Torsional levels of chloro(difluoromethyl)silane

Let φ be the H–C–Si–Cl dihedral angle of chloro(difluoromethyl)silane (SMILES FC(F)[SiH2]Cl). In cm⁻¹, on 2π-periodic functions,

H = −F d²/dφ² + V, F = 0.596, V = 420 − 194 cos φ − 32 cos 2φ + 330 cos 3φ.

V was fitted to MP2/def2-TZVP energies along a relaxed scan (rms error 1 cm⁻¹), and F to the inverse reduced moment of inertia; the rounded numbers define H. Let E₀ < E₁ < … be the levels whose states are even in φ. Bound the ground level E₀ and the spacings above it, and find what they prove about the shape of chloro(difluoromethyl)silane. All claims are about this model, not about experiment.

Bounds, including derived ones, the tabulated min U and any figure marked "at least" or "at most", are rounded outwards (lower ones down, upper ones up). Percentages come from the printed numbers.

Between 0° and 180°, V peaks at 0° (524.0) and 122° (865.0). The well at 56° has V = 0.681 and V″ = 2958.29, so its harmonic quantum is √(2·0.596·2958.29) = 59.383 and its harmonic ground level 30.373. The well at 180° has V = 252.000 and V″ = 2904.00, so its harmonic quantum is √(2·0.596·2904.00) = 58.835 and its harmonic ground level 281.418.

For any S(φ), Barta's inequality with exp S gives E₀ ≥ min U, where U = V − 0.596(S″ + S′²). A cosine series S makes U a polynomial in cos φ, whose minimum is checked by Sturm's theorem.

S = 22.6 cos φ − 9.9 cos 2φ gives U ≈ 151.0 + 86.2 cos φ + 96.6 cos 2φ + 63.3 cos 3φ + 116.8 cos 4φ, with the minima 16.7 at 55° and 18.0 at 135°.

S = −2.44 cos φ + 3.387 cos 2φ − 6.255 cos 3φ gives a U with the minima 29.268 at 51°, 29.267 at 62° and 151 at 156°.

S = 20.0717 cos φ − 10.3643 cos 2φ − 0.874 cos 3φ − 1.2503 cos 4φ gives a U with the minima 29.489 at 50°, 29.489 at 62° and 29.528 at 150°.

cosines in S | best min U found | distance to the upper bound 30.027282, relative to the zero-point energy 29.3 | time
1 | 0.6 | 100% | 60 ms
2 | 16.7 | 45% | 100 ms
3 | 29.26 | 2.6% | 100 ms
4 | 29.48 | 1.9% | 200 ms
6 | 29.983 | 0.15% | 400 ms
8 | 30.0186 | 0.030% | 500 ms
12 | 30.02685 | 0.0015% | 1.2 s

Excited levels need another argument. Keep cos mφ for m ≤ M. Within the omitted waves H ≥ 0.596m², and only the first 3 of them couple back, so a finite matrix bounds every level from below. That floor passes E₅ only from m ≈ √(281.1/0.596) = 21.7. The upper ends are Ritz values, and the results after this table use M = 48. Rows that would repeat the one above are left out.

M | E₀ | E₅ | time
12 | [−18, 34] | [152, 412] | 9 ms
18 | [29.71, 30.14] | [204, 284] | 10 ms
24 | [30.0265, 30.0281] | [253, 282] | 20 ms
30 | [30.027281, 30.027284] | [281.066128, 281.066133] | 20 ms
36 | [30.027281, 30.027282] | [281.066130, 281.066131] | 30 ms

In this table Barta's bound with 4 cosines is passed at M = 18. The lowest harmonic level, 30.373, is too high by at least 0.34.

With E₁ in [87.9910, 87.9911], the spacing E₁ − E₀ is 57.963 to 57.964. The same truncation works in the other sector, where the bounds are subtracted before rounding. Among sin mφ, the lowest level is at most 2×10⁻⁹ above E₀. E₀ is about 494.0 below the lowest peak, at 0°.

Which levels belong to the well at 180°? A Ritz vector's residual, over the certified distance to the neighbouring levels, bounds the error in any probability (Davis–Kahan), here by 5×10⁻⁶. The weights from 122° to 180°, with its symmetric images, are:

level | energy | weight
E₀ | [30.027281, 30.027282] | ≤ 0.001
E₁ | [87.9910, 87.9911] | ≤ 0.001
E₂ | [144.4786, 144.4787] | ≤ 0.001
E₃ | [199.4112, 199.4113] | ≤ 0.001
E₄ | [252.6917, 252.6918] | ≤ 0.001
E₅ | [281.066130, 281.066131] | ≥ 0.999

So E₅ is the first of these levels to lie mostly in that range, and it is below the well's rim, 865.0. That conformer of chloro(difluoromethyl)silane is 251.03 to 251.04 cm⁻¹ above the ground level. Against the well at 56°, the minima alone would say 251.32, and the harmonic levels 251.05.

Gaps and ratios use the printed bounds unless stated. Intermediate decimals and uncertified values are each rounded from full precision, but the harmonic levels and the differences between wells use the printed ones.